Masses 1, 2 and 10 with charges 3, 1 and 3 in a 3D trap, at coupling 0.2

In the 3D continuum (ħ = 1), with no exchange symmetry imposed,
H = p₁²/2 + p₂²/4 + p₃²/20 + 3r₁²/2 + r₂²/2 + 3r₃²/2 + 0.6/r₁₂ + 1.8/r₁₃ + 0.6/r₂₃.
Bound the lowest energy E.

Final and intermediate bounds are rounded outwards (lower ones down, upper ones up), with their coefficients rounded in the safe direction. Gaps come from the printed bounds.

1. No repulsion. Dropping the positive repulsion leaves independent oscillators, so E ≥ (3/2)(√3 + √2/2 + √30/10) ≥ 4.480.

2. Tangents. By convexity in r², g/r ≥ 3g/(2d) − gr²/(2d³):
d = 1.6: 0.6/r₁₂ ≥ 0.5625 − 0.147r₁₂²/2
d = 1.3: 1.8/r₁₃ ≥ 2.0769 − 0.820r₁₃²/2
d = 1.4: 0.6/r₂₃ ≥ 0.6428 − 0.219r₂₃²/2
The potential is then at least 3.2822 + Σ Kᵢⱼrᵢ·rⱼ/2, with K = [2.033, 0.147, 0.82; 0.147, 0.634, 0.219; 0.82, 0.219, 1.961].

3. A sum of squares. For symmetric B and the mass matrix M, Σ ‖(∇ⱼ + (Br)ⱼ)ψ‖²/(2mⱼ) ≥ 0 says that the kinetic energy plus r·BM⁻¹Br/2 is at least (3/2)Σ Bᵢᵢ/mᵢ. B = [1.41, 0.07, 0.44; 0.07, 1.11, 0.19; 0.44, 0.19, 4.16] leaves
K − BM⁻¹B = [0.02309, 0.00109, 0.00991; 0.00109, 0.00944, 0.00371; 0.00991, 0.00371, 0.01879],
which is diagonally dominant, hence nonnegative. Dropping it, E ≥ 3.2822 + (3/2)(1.41 + 1.11/2 + 4.16/10) ≥ 6.853.

4. A Gaussian trial state. In exp(−r·Cr/20), ⟨pᵢ²⟩ = 0.15Cᵢᵢ, and each Cartesian component has the covariance 5C⁻¹. A component of rᵢⱼ has the variance σ² = 5(C⁻¹ᵢᵢ + C⁻¹ⱼⱼ − 2C⁻¹ᵢⱼ), and ⟨1/rᵢⱼ⟩ = √(2/π)/σ. Take C = [14, 1, 5; 1, 10, 3; 5, 3, 38], whose leading minors are 14, 139, 4936, with C⁻¹ = [371, −23, −47; −23, 507, −37; −47, −37, 139]/4936.
Kinetic energy: 0.075(14 + 10/2 + 38/10) = 1.71
Trap: (15/2)(3·371 + 507 + 3·139)/4936 ≤ 3.0952
Repulsion: √(1974.4/π)·(0.6/√924 + 1.8/√604 + 0.6/√720) ≤ 2.8916
So E ≤ 1.71 + 3.0952 + 2.8916 ≤ 7.697.

Result: 6.853 ≤ E ≤ 7.697. The gap is 26.2% of the trial energy's rise above step 1, 3.217.

Second case. With no exchange symmetry imposed,
H = p₁²/2 + p₂²/4 + p₃²/20 + 3r₁²/2 + r₂²/2 + 3r₃²/2 + 1.5/r₁₂ + 4.5/r₁₃ + 1.5/r₂₃.

1. No repulsion. As in the last case.

2. Tangents. By convexity in r², g/r ≥ 3g/(2d) − gr²/(2d³):
d = 1.8: 1.5/r₁₂ ≥ 1.25 − 0.258r₁₂²/2
d = 1.6: 4.5/r₁₃ ≥ 4.2187 − 1.099r₁₃²/2
d = 1.6: 1.5/r₂₃ ≥ 1.4062 − 0.367r₂₃²/2
The potential is then at least 6.8749 + Σ Kᵢⱼrᵢ·rⱼ/2, with K = [1.643, 0.258, 1.099; 0.258, 0.375, 0.367; 1.099, 0.367, 1.534].

3. A sum of squares. B = [1.25, 0.14, 0.68; 0.14, 0.81, 0.38; 0.68, 0.38, 3.13] leaves
K − BM⁻¹B = [0.02446, 0.00046, 0.00956; 0.00046, 0.01291, −0.00104; 0.00956, −0.00104, 0.01971],
which is diagonally dominant, hence nonnegative. Dropping it, E ≥ 6.8749 + (3/2)(1.25 + 0.81/2 + 3.13/10) ≥ 9.826.

4. A Gaussian trial state. Take C = [12, 2, 8; 2, 8, 4; 8, 4, 28], whose leading minors are 12, 92, 2000, with C⁻¹ = [208, −24, −56; −24, 272, −32; −56, −32, 92]/2000.
Kinetic energy: 0.075(12 + 8/2 + 28/10) = 1.41
Trap: (15/2)(3·208 + 272 + 3·92)/2000 = 4.395
Repulsion: √(800/π)·(1.5/√528 + 4.5/√412 + 1.5/√428) ≤ 5.7366
So E ≤ 1.41 + 4.395 + 5.7366 ≤ 11.542.

Result: 9.826 ≤ E ≤ 11.542. The gap is 24.3% of the trial energy's rise above step 1, 7.062.

Third case. With no exchange symmetry imposed,
H = p₁²/2 + p₂²/4 + p₃²/20 + 3r₁²/2 + r₂²/2 + 3r₃²/2 + 3/r₁₂ + 9/r₁₃ + 3/r₂₃.

1. No repulsion. Dropping the positive repulsion leaves independent oscillators, so E ≥ (3/2)(√3 + √2/2 + √30/10) ≥ 4.48.

2. Tangents. By convexity in r², g/r ≥ 3g/(2d) − gr²/(2d³):
d = 2: 3/r₁₂ ≥ 2.25 − 0.375r₁₂²/2
d = 1.94: 9/r₁₃ ≥ 6.958 − 1.233r₁₃²/2
d = 2: 3/r₂₃ ≥ 2.25 − 0.375r₂₃²/2
The potential is then at least 11.458 + Σ Kᵢⱼrᵢ·rⱼ/2, with K = [1.392, 0.375, 1.233; 0.375, 0.25, 0.375; 1.233, 0.375, 1.392].

3. A sum of squares. B = [1.12, 0.25, 0.88; 0.25, 0.57, 0.3; 0.88, 0.3, 2.35] leaves
K − BM⁻¹B = [0.02891, −0.00265, 0.0031; −0.00265, 0.01605, −0.001; 0.0031, −0.001, 0.02035],
which is diagonally dominant, hence nonnegative. Dropping it, E ≥ 11.458 + (3/2)(1.12 + 0.57/2 + 2.35/10) ≥ 13.91.

4. A Gaussian trial state. Take C = [11, 2, 9; 2, 6, 4; 9, 4, 22], whose leading minors are 11, 62, 846, with C⁻¹ = [116, −8, −46; −8, 161, −26; −46, −26, 62]/846.
Kinetic energy: 0.075(11 + 6/2 + 22/10) = 1.215
Trap: (15/2)(3·116 + 161 + 3·62)/846 ≤ 6.162
Repulsion: √(338.4/π)·(3/√293 + 9/√270 + 3/√275) ≤ 9.382
So E ≤ 1.215 + 6.162 + 9.382 ≤ 16.76.

Result: 13.91 ≤ E ≤ 16.76. The gap is 23.2% of the trial energy's rise above step 1, 12.28.